Density-matrix conditions for a 10-dot piece of the triangular lattice in the extended Hubbard model

The dots, with one orbital each, lie on a triangular grid:

   1
 2   3   4   5
       6   7   8
         9  10

The 17 nearest-neighbour bonds are 1–2–3–4–5, 6–7–8, 9–10, 1–3, 3–6, 4–6, 4–7, 5–7, 5–8, 6–9, 7–9, 7–10 and 8–10. The Hamiltonian is H = −t Σ hᵢⱼ + U Σ nᵢ↑nᵢ↓ + Σ Vᵢⱼnᵢnⱼ, where hᵢⱼ = Σσ (c†ᵢσ cⱼσ + h.c.) hops along a bond. Here t = 1 and U = 8, so energies are in units of t. The last sum has each pair of dots once. At r spacings apart, Vᵢⱼ is 3/r rounded to 0.01.

We bound E₀, the lowest energy of this finite lattice model with nine electrons and any spin, by minimizing ⟨H⟩ under conditions that every two-electron density matrix obeys. The dual solutions are verified in interval arithmetic.

Bounds are rounded outwards (lower ones down, upper ones up). Gaps, gains and their percentages come from the printed numbers.

The one-electron levels are −3.819, −2.243, −1 (twice), 0.672, 1 (twice), 1.390 and 2 (twice), so nine free electrons leave an open shell, with one in the orbital at 0.672. The best determinant found gives E₀ ≤ 60.446 and a Lanczos vector of spin 1/2 over 52,920 determinants gives E₀ ≤ 59.289, a correlation energy of 1.157.

Averaged over spin rotations and the symmetry (1↔2, 4↔6, 5↔9, 8↔10), the one- and two-electron density matrices have 1358 distinct entries, which fix ⟨H⟩ and are tied by ⟨Σnᵢ⟩ = 9 and ⟨c†c(Σnᵢ − 9)⟩ = 0. Condition D asks for ⟨A†A⟩ ≥ 0 for every combination A of products cc, which gives blocks of 55 singlet and 45 triplet pairs. Alone, it lets all 36 electron pairs take the ground state of two electrons with the one-body terms divided by 8. That energy is at least 0.3840 for a singlet and 0.3841 for a triplet, so E₀ ≥ 36×(0.3840) = 13.8240. This puts 4.62 electrons in one orbital.

Q does the same for c†c†, and G for c†c less a constant, with 100 charge and 100 spin operators. T1 and T2 ask for ⟨A†A + AA†⟩ ≥ 0 with A made of ccc or of c†cc, in which three-electron terms cancel. Here their terms lie on at most two dots or on one of the 31 connected triples. Symmetry splits the blocks further.

conditions | largest block | seconds | E₀ ≥ | gap/correlation energy
DQ | 31 | 2.1 | 43.072 | 1402%
DG | 52 | 3.0 | 58.289 | 86%
DQG | 52 | 3.7 | 58.655 | 55%
DQG + T1 | 77 | 6.0 | 58.864 | 37%
DQG + T2 terms within a bond | 57 | 4.3 | 58.664 | 54%
DQG + T2 terms on any two dots | 144 | 5.0 | 58.808 | 42%
DQG + T1 + T2 | 237 | 18 | 59.043 | 21%

The optima found violate the missing conditions by these lowest eigenvalues, for A with a unit vector of coefficients over distinct products of spin orbitals.

optimum | Q (singlet, triplet) | G (charge, spin) | T1 (spin ½, 3/2) | T2 (spin ½, 3/2)
D | −3.5, −3.5 | −16, −16 | −3.5, −1.3 | −11, −9.9
DQ | imposed | −3.1, −2.0 | −0.50, −0.49 | −3.1, −1.8
DG | −0.12, −0.026 | imposed | −0.10, −0.021 | −0.14, −0.029
DQG | imposed | imposed | −0.028, −0.0074 | −0.042, −0.032
DQG + T1 | imposed | imposed | imposed | −0.024, −0.023

A most violated T2 operator at the DQG optimum has 8%, 70% and 22% of its weight on one, two and three dots. Of the 0.388 that T1 and T2 gain together, T1 alone brings 54% and T2 within bonds 2%. Taking one block out of DQG lowers its unrounded bound by 13.766 for G's charge block, 0.415 for G's spin block, 0.380 for D's singlets, 0.334 for Q's singlets, 0.010 for D's triplets and 0.005 for Q's triplets. Some of the uncertified optimal moments compare with the symmetry-averaged trial state's as follows.

moment | DQ | DQG | all five | trial state
⟨n₁⟩ | 1.000 | 1.214 | 1.246 | 1.269
⟨n₃⟩ | 0.976 | 0.660 | 0.621 | 0.586
⟨n₄⟩ | 0.597 | 0.754 | 0.764 | 0.777
⟨n₅⟩ | 0.964 | 1.000 | 0.999 | 0.995
⟨n₇⟩ | 0.910 | 0.369 | 0.340 | 0.321
⟨n₁↑n₁↓⟩ | 0.000 | 0.226 | 0.257 | 0.280
⟨n₃↑n₃↓⟩ | 0.0004 | 0.025 | 0.035 | 0.035
⟨n₄↑n₄↓⟩ | 0.0001 | 0.037 | 0.048 | 0.056
⟨n₅↑n₅↓⟩ | 0.001 | 0.098 | 0.107 | 0.109
⟨n₇↑n₇↓⟩ | 0.001 | 0.004 | 0.011 | 0.015
⟨h₁₂⟩ | −0.001 | 0.628 | 0.543 | 0.539
⟨h₁₃⟩ | 0.005 | 0.877 | 0.937 | 0.970
⟨h₃₄⟩ | 0.095 | 0.660 | 0.630 | 0.565
⟨h₄₅⟩ | 0.234 | 0.842 | 0.864 | 0.855
⟨h₄₆⟩ | 0.457 | 0.917 | 0.915 | 0.959
⟨S₁·S₂⟩ | 0.000 | −0.015 | 0.072 | 0.107
⟨S₁·S₃⟩ | 0.000 | −0.192 | −0.196 | −0.193
⟨S₃·S₄⟩ | −0.002 | −0.098 | −0.072 | −0.045
⟨S₄·S₅⟩ | −0.005 | −0.217 | −0.232 | −0.223
natural occupation 4 | 1.000 | 1.678 | 1.654 | 1.668
natural occupation 5 | 1.000 | 0.900 | 0.974 | 1.000
natural occupation 6 | 0.998 | 0.403 | 0.373 | 0.334

As the electron number N varies, the first three rungs give these lower bounds.

N | best determinant | trial spin | E₀ ≤ | DQ | DG | DQG | last gap/correlation energy
5 | 8.069 | 1/2 | 6.925 | 4.557 | 6.674 | 6.697 | 20%
6 | 17.125 | 1 | 15.966 | 10.905 | 15.545 | 15.579 | 33%
7 | 29.053 | 1/2 | 27.774 | 19.493 | 27.059 | 27.146 | 49%
8 | 43.314 | 0 | 41.888 | 30.252 | 41.264 | 41.405 | 34%
9 | 60.446 | 1/2 | 59.289 | 43.072 | 58.289 | 58.655 | 55%
10 | 81.147 | 1 | 79.947 | 58.409 | 78.219 | 79.014 | 78%
11 | 104.010 | 3/2 | 102.985 | 85.058 | 100.796 | 102.052 | 91%